The fourth electron miniband of an InAs/InP superlattice with seven layers in 41 nm

At zero in-plane momentum, an electron's envelope u(z) has H = −(d/dz) p (d/dz) + V, with p = (38.1/m) meV nm² for a relative mass m. These model layers repeat without end:

layer | material | d (nm) | V (meV) | m
1 | InP | 2.5 | 600 | 0.08
2 | InAs | 12 | 0 | 0.023
3 | InAs0.5P0.5 | 2 | 300 | 0.05
4 | InP | 1.5 | 600 | 0.08
5 | InAs | 10 | 0 | 0.023
6 | InP | 3 | 600 | 0.08
7 | InAs | 10 | 0 | 0.023

Enclose miniband 4 for all Bloch vectors, in meV.

All bounds are rounded outwards (lower ones down, upper ones up). Widths, gaps and percentages come from the printed bounds.

A free (Neumann) cut lets u jump, so it can only lower the levels. A hard (Dirichlet) one forces u = 0, and can only raise them. Neither leaves any dependence on the Bloch vector. Cutting all seven interfaces leaves boxes with levels V + p(jπ/d)², from j = 0 if free and j = 1 if hard. Here p ≈ 476.25, 1656.52, 762.00, 476.25, 1656.52, 476.25, 1656.52 and pπ²/d² ≈ 752.06, 113.54, 1880.2, 2089.1, 163.49, 522.27, 163.49. Rounded outwards, the free levels start 0, 0, 0, 113, 163 and the hard ones 114, 164, 164, 455, 654.

Cutting through the middles of layers 1, 4 and 6 leaves three wells.

between layers | lowest free levels ≥ | lowest hard levels ≤
1 and 4 | 46.57, 197.88, 446.71 | 51.44, 218.46, 514.53
4 and 6 | 55.79, 259.32 | 75.30, 327.30
6 and 1 | 60.97, 270.21 | 69.91, 308.00

Sorted, these put miniband 4 in [197.88, 218.46] and miniband 5 above 259.32, which proves a gap between them.

Each level is certified by a count. A layer's solution with end values u and w gives ⟨H − E⟩ = a(u² + w²) − 2buw, where q = √(|E − V|/p), a = pq cot qd and b = pq/sin qd (hyperbolic if E < V). Adding these forms gives an exact Schur complement, a cyclic matrix in which neighbouring interfaces couple by −b (the last by +b if u is antiperiodic). So the levels below E number Σ ⌊qd/π⌋, over layers with E > V, plus that matrix's negative pivots (Wittrick–Williams).

By Floquet theory the bottom of miniband 4 is the fourth antiperiodic level. At E = 206.67, with p and q unrounded in the later columns:

layer | E − V | q | qd | a | b
1 | −393.33 | 0.9088 | 2.272 | 442.1105 | 90.2127
2 | 206.67 | 0.3532 | 4.239 | 300.0177 | −657.5439
3 | −93.33 | 0.3500 | 0.700 | 441.2782 | 351.5807
4 | −393.33 | 0.9088 | 1.363 | 493.4386 | 236.9772
5 | 206.67 | 0.3532 | 3.532 | 1421.1481 | −1536.8849
6 | −393.33 | 0.9088 | 2.726 | 436.5336 | 56.9050
7 | 206.67 | 0.3532 | 3.532 | 1421.1481 | −1536.8849

From the interface before layer 1, the diagonal is 1863.2586, 742.1282, 741.2959, 934.7168, 1914.5867, 1857.6817, 1857.6817 and the corner entry −1536.8849. These rounded entries have pivots 1863, 738, 155, 139, 1509, 293, 0.55, of the same signs as the exact ones, so the count is 3 + 0 = 3 and the bottom is above 206.67.

The top of miniband 4 is the fourth periodic level. At E = 206.98:

layer | E − V | q | qd | a | b
1 | −393.02 | 0.9084 | 2.271 | 441.9531 | 90.2596
2 | 206.98 | 0.3535 | 4.242 | 297.8965 | −656.9697
3 | −93.02 | 0.3494 | 0.699 | 441.0841 | 351.6731
4 | −393.02 | 0.9084 | 1.363 | 493.3138 | 237.0290
5 | 206.98 | 0.3535 | 3.535 | 1411.5839 | −1528.2133
6 | −393.02 | 0.9084 | 2.725 | 436.3696 | 56.9442
7 | 206.98 | 0.3535 | 3.535 | 1411.5839 | −1528.2133

From the interface before layer 1, the diagonal is 1853.5370, 739.8496, 738.9806, 934.3979, 1904.8977, 1847.9535, 1847.9535 and the corner entry 1528.2133. These rounded entries have pivots 1854, 735, 152, 121, 1442, 228, −3.9, of the same signs as the exact ones, so the count is 3 + 1 = 4 and the top is below 206.98.

Bisecting on the same count gives the levels for each choice of cut:

cut at | bottom ≥ | top ≤ | excess over the last row's width | time
every interface | 113 | 455 | 1.1×10⁵% | –
every barrier | 197.88 | 218.46 | 6604% | 0.5 s
middle of layer 1 only | 200.7 | 214.3 | 4330% | 0.1 s on average
middle of layer 2 only | 67 | 219 | 4.9×10⁴% | –
middle of layer 3 only | 185.0 | 242.5 | 1.9×10⁴% | –
middle of layer 4 only | 203.90 | 210.58 | 2076% | –
middle of layer 5 only | 67 | 278 | 6.9×10⁴% | –
middle of layer 6 only | 206.669 | 206.978 | 0.65% | –
middle of layer 7 only | 67 | 278 | 6.9×10⁴% | –
no cut | 206.670 | 206.977 | – | 93 ms

The free cut in layer 1 loses about 6.0 at the bottom. Adding γu² just after it and subtracting γu² just before it changes nothing in the uncut crystal, but makes the bound 204.581 at γ = 190, 206.668 at γ = 380 and 78.968 at γ = 760 meV nm. These γ are chosen from the uncut crystal's edge state, as about half, once and twice its p(du/dz)/u ≈ 382 there.

With no cut, the bottom is also at most 206.671 and the top at least 206.976, so the width lies in [0.305, 0.307]. Miniband 3 ends in [67.541, 67.542], so the gap below lies in [139.128, 139.130]. Miniband 5 starts in [279.432, 279.433], so the gap above lies in [72.455, 72.457].